Building the Kantorovich potential of five electrons on 10 sites of a square lattice

A finite lattice model has five electrons, at most one per site. The sites are A (0,0), B (1,0), C (2,0), D (3,0), E (4,0), F (2,1), G (1,2), H (2,2), J (2,3), K (3,3):

  A B C D E
      F
    G H
      J K

The Coulomb pair energy 36/r is rounded to w = 36, 25, 18, 16, 13, 12, 11, 10, 9, 8 at squared distances r² = 1, 2, 4, 5, 8, 9, 10, 13, 16, 18. The mean occupations are ρ = A 0.7, B 0.7, C 0.6, D 0.6, E 0.6, F 0.5, G 0.4, H 0.3, J 0.3, K 0.3. A plan is a mixture of configurations (lists of occupied sites) with these means, and V is the least mean repulsion of any plan. No quantum state with these occupations has less.

The pair energies are
   B  C  D  E  F  G  H  J  K
A 36 18 12  9 16 16 13 10  8
B    36 18 12 25 18 16 11 10
C       36 18 36 16 18 12 11
D          36 25 13 16 11 12
E             16 10 13 10 11
F                25 36 18 16
G                   36 25 16
H                      36 25
J                         36

Given any potential u on the sites, call a configuration's repulsion minus its sum of u its net energy. If c is the lowest of the 252 net energies, averaging gives V ≥ c + Σ u_i ρ_i. Start from u = 0. The lowest configuration is ACEGK, so V ≥ c = 18 + 9 + 16 + 8 + 18 + 16 + 11 + 10 + 11 + 16 = 133.

If every lowest configuration has at most k electrons in a set S, but ρ(S) > k, raising u on S by δ gains δ(ρ(S) − k), until a fuller configuration ties. Each step scans many sets for an S with a large gain. It lists the configurations that are lowest, then one that ties with them soonest and its present net energy. A site written twice counts double, and is raised by 2δ.
1. S = BCDEF has ρ = 3 but gets 2 from ACEGK. BDEGK has 3 there, at 156, so δ = 23. Now u = (0, 23, 23, 23, 23, 23, 0, 0, 0, 0), c = 87, V ≥ 156.
2. S = ABCDFGH has ρ = 3.8 but gets 3 from ACEGK, BDEGK. BDEFG has 4 there, at 198 − 23 − 23 − 23 − 23 = 106, so δ = 19. Now u = (19, 42, 42, 42, 23, 42, 19, 19, 0, 0), c = 30, V ≥ 171.2.
3. S = ABCHJ has ρ = 2.6 but gets at most 2 from ACEGK, BDEFG, BDEGK. ABDEH has 3 there, at 181 − 19 − 42 − 42 − 23 − 19 = 36, so δ = 6. Now u = (25, 48, 48, 42, 23, 42, 19, 25, 6, 0), c = 18, V ≥ 174.8.
4. S = CDFGH has ρ = 2.4 but gets 2 from ABDEH, ACEGK. ACEFG has 3 there, at 180 − 25 − 48 − 23 − 42 − 19 = 23, so δ = 5. Now u = (25, 48, 53, 47, 23, 47, 24, 30, 6, 0), c = 8, V ≥ 176.8.
5. S = BCFHK has ρ = 2.4 but gets 2 from ABDEH, ACEFG, ACEGK. ABCEH has 3 there, at 189 − 25 − 48 − 53 − 23 − 30 = 10, so δ = 2. Now u = (25, 50, 55, 47, 23, 49, 24, 32, 6, 2), c = 4, V ≥ 177.6.
6. S = CDFHJK has ρ = 2.6 but gets 2 from ABCEH, ABDEH, ACEFG, ACEGK, BCEGK. ABDFJ has 3 there, at 182 − 25 − 50 − 47 − 49 − 6 = 5, so δ = 1. Now u = (25, 50, 56, 48, 23, 50, 24, 33, 7, 3), c = 2, V ≥ 178.2.
7. S = BCDFGH has ρ = 3.1 but gets at most 3 from ABCEH, ABDEH, ABDFJ, ABDFK, ACDGK, ACEFG, ACEFJ, ACEFK, ACEGK, BCEGK. BDEFG has 4 there, at 198 − 50 − 48 − 23 − 50 − 24 = 3, so δ = 1. Now u = (25, 51, 57, 49, 23, 51, 25, 34, 7, 3), c = −1, V ≥ 178.3.
8. S = CDEFHJK has ρ = 3.2 but gets 3 from ABCEH, ABDEH, ABDFJ, ABDFK, ACDGK, ACEFG, BCEGK, BDEFG, BDFGK. ACEFJ has 4 there, at 163 − 25 − 57 − 23 − 51 − 7 = 0, so δ = 1. Now u = (25, 51, 58, 50, 24, 52, 25, 35, 8, 4), c = −4, V ≥ 178.5.
9. S = BCCDDEFHJK has ρ = 5.1 but gets at most 5 from ABCEH, ABDEH, ABDFJ, ABDFK, ACDGK, ACEFG, ACEFJ, ACEFK, BCEGK, BDEFG, BDFGK. ACDEH has 6 there, at 189 − 25 − 58 − 50 − 24 − 35 = −3, so δ = 1. Now u = (25, 52, 60, 52, 25, 53, 25, 36, 9, 5), c = −9, V ≥ 178.6.

The lowest configurations can now be mixed into ρ, and such a plan attains the bound:
probability | configuration | repulsion | sum of u
0.3 | ABCEH | 36 + 18 + 9 + 13 + 36 + 12 + 16 + 18 + 18 + 13 = 189 | 198
0.2 | ACDGK | 18 + 12 + 16 + 8 + 36 + 16 + 11 + 13 + 12 + 16 = 158 | 167
0.1 | ABDFJ | 36 + 12 + 16 + 10 + 18 + 25 + 11 + 25 + 11 + 18 = 182 | 191
0.1 | ACEFJ | 18 + 9 + 16 + 10 + 18 + 36 + 12 + 16 + 10 + 18 = 163 | 172
0.1 | BDEFG | 18 + 12 + 25 + 18 + 36 + 25 + 13 + 16 + 10 + 25 = 198 | 207
0.1 | BDEFJ | 18 + 12 + 25 + 11 + 36 + 25 + 11 + 16 + 10 + 18 = 182 | 191
0.1 | BDFGK | 18 + 25 + 18 + 10 + 25 + 13 + 12 + 25 + 16 + 16 = 178 | 187
Hence V = 0.3·189 + 0.2·158 + 0.1·182 + 0.1·163 + 0.1·198 + 0.1·182 + 0.1·178 = 178.6, which is 40.14 below the mean field, Σ_{i<j} w_ij ρ_i ρ_j = 218.74. Relative to that 40.14, the gap was 114% initially, 18% after step 2, 2.5% after step 5, 0.75% after step 7 and 0.25% after step 8.

Other starting points would have given:
trial potential | u, rounded | lowest | V ≥ | gap
the Hartree potential Σ_{j≠i} w_ij ρ_j | 72, 96, 107, 94, 69, 106, 83, 99, 75, 66 | ACDHK, ACEHK | 168.8 | 24%
the Fermi–Amaldi potential, 4/5 of Σ_{j≠i} w_ij ρ_j | 58, 76, 86, 75, 55, 85, 66, 79, 60, 53 | ACEHK | 162.9 | 39%
the potential of ρ less the one unit of charge nearest the site (its own first) | 62, 85, 93, 79, 55, 88, 65, 74, 51, 46 | ACEGK | 172.4 | 15%